Bound states of a waveguide link with two leads

· · ← A · ·
· · · B · C
· · · D E F
· G H I · ·
J K L · · ·
↓ · · · · ·

The lettered columns are 4, 3, 5, 5, 5 and 3 wide, and the rows, from the top, 5, 5, 3, 4 and 4 high. Each arrow continues its row or column to infinity. With hard walls, bound the eigenvalues λₙ of −∇² below the continuum.

Bounds are rounded outwards (lower ones down, upper ones up). Gaps and binding energies come from the printed numbers.

The leads are 4 and 5 wide, so the continuum's edge is π²/25 = 0.3947842. Hersch's method gives each shared border its own number p, and adds p∫ψ² over that border to the energy on one side and −p∫ψ² on the other, which changes nothing in total. Each piece then separates into intervals with these Robin coefficients at their ends (∞ at walls), and λ₁ is at least the lowest piece's level. The table gives each interval's two coefficients and its ground state, with rounded constants and coordinates measured within the piece, and adds up the exact levels, each rounded down.

piece | x ends: ground state | y ends: ground state | level ≥
A | (0.38, ∞): sin(0.454(5−x)) | (−0.12, ∞): sin(0.211(5−y)) | 0.205 + 0.044 = 0.249
B | (∞, ∞): sin(πx/5) | (−0.37, 0.12): cosh(0.379(5−y) + 0.33) | 0.394 − 0.144 = 0.250
C | (∞, ∞): sin(πx/3) | (−0.92, ∞): sinh(0.920(5−y)) | 1.096 − 0.847 = 0.249
D | (∞, 0.92): sin(0.525x) | (−0.21, 0.37): sinh(0.145(3−y) + 0.41) | 0.275 − 0.022 = 0.253
E | (−0.92, 0.66): cosh(0.920(5−x) + 0.90) | (∞, ∞): sin(πy/3) | −0.847 + 1.096 = 0.249
F | (−0.66, ∞): sinh(0.631(3−x)) | (∞, 0.92): sin(0.807y) | −0.398 + 0.651 = 0.253
G | (∞, −0.12): sin(0.434x) | (−0.16, ∞): sin(0.251(4−y)) | 0.188 + 0.062 = 0.250
H | (0.12, 0.19): cos(0.232x − 0.48) | (0.09, ∞): sin(0.443(4−y)) | 0.054 + 0.196 = 0.250
I | (−0.19, ∞): sin(0.0771(5−x)) | (∞, 0.21): sin(0.493y) | 0.005 + 0.243 = 0.248
J | (∞, −0.37): sinh(0.315x) | (0.61, ∞): sin(0.593(4−y)) | −0.100 + 0.351 = 0.251
K | (0.37, −0.13): sin(0.160x + 0.41) | (∞, 0.16): sin(0.474y) | 0.025 + 0.224 = 0.249
L | (0.13, ∞): sin(0.380(5−x)) | (∞, −0.09): sin(0.325y) | 0.144 + 0.105 = 0.249

The lead at J, with p = −0.61, has π²/16 − 0.61² ≥ 0.244 and the lead at A, with p = −0.38, has π²/25 − 0.38² ≥ 0.250. So λ₁ ≥ 0.244.

Cutting off a lead 1.5 widths down with a Robin wall of coefficient κ leaves a tail that costs at least its threshold minus κ². So λₙ is at least the smaller of that and the cut region's n-th level, which finite elements bound by Lehmann–Goerisch. The same functions, with tails that decay at the rate κ, give upper bounds. Binding is the edge minus the upper bound.

n | widest lead's κ | lower | upper | binding/edge | gap/binding
1 | 0.3407 | 0.278631 | 0.278636 | 29.4% | 0.0043%
2 | 0.1819 | 0.361663 | 0.361681 | 8.39% | 0.054%

Neumann cuts at the arrows' tails (Robin ones in narrower leads) leave level 3 at or above 0.4017, so exactly two levels lie below the edge. The maps give the trial probabilities in percent (uncertified), with the sign of ψ, or ± where both signs matter.

n = 1, with under 1% in the leads:
 ·  ·  · <1  ·  ·
 ·  ·  · <1  · <1
 ·  ·  · <1 <1 <1
 · 12 37  2  ·  ·
 1 16 32  ·  ·  ·

n = 2, with 20% in the leads:
  ·   ·   · +37   ·   ·
  ·   ·   · +27   ·  <1
  ·   ·   · +11  <1  <1
  ·  <1  <1  +5   ·   ·
 <1  <1  <1   ·   ·   ·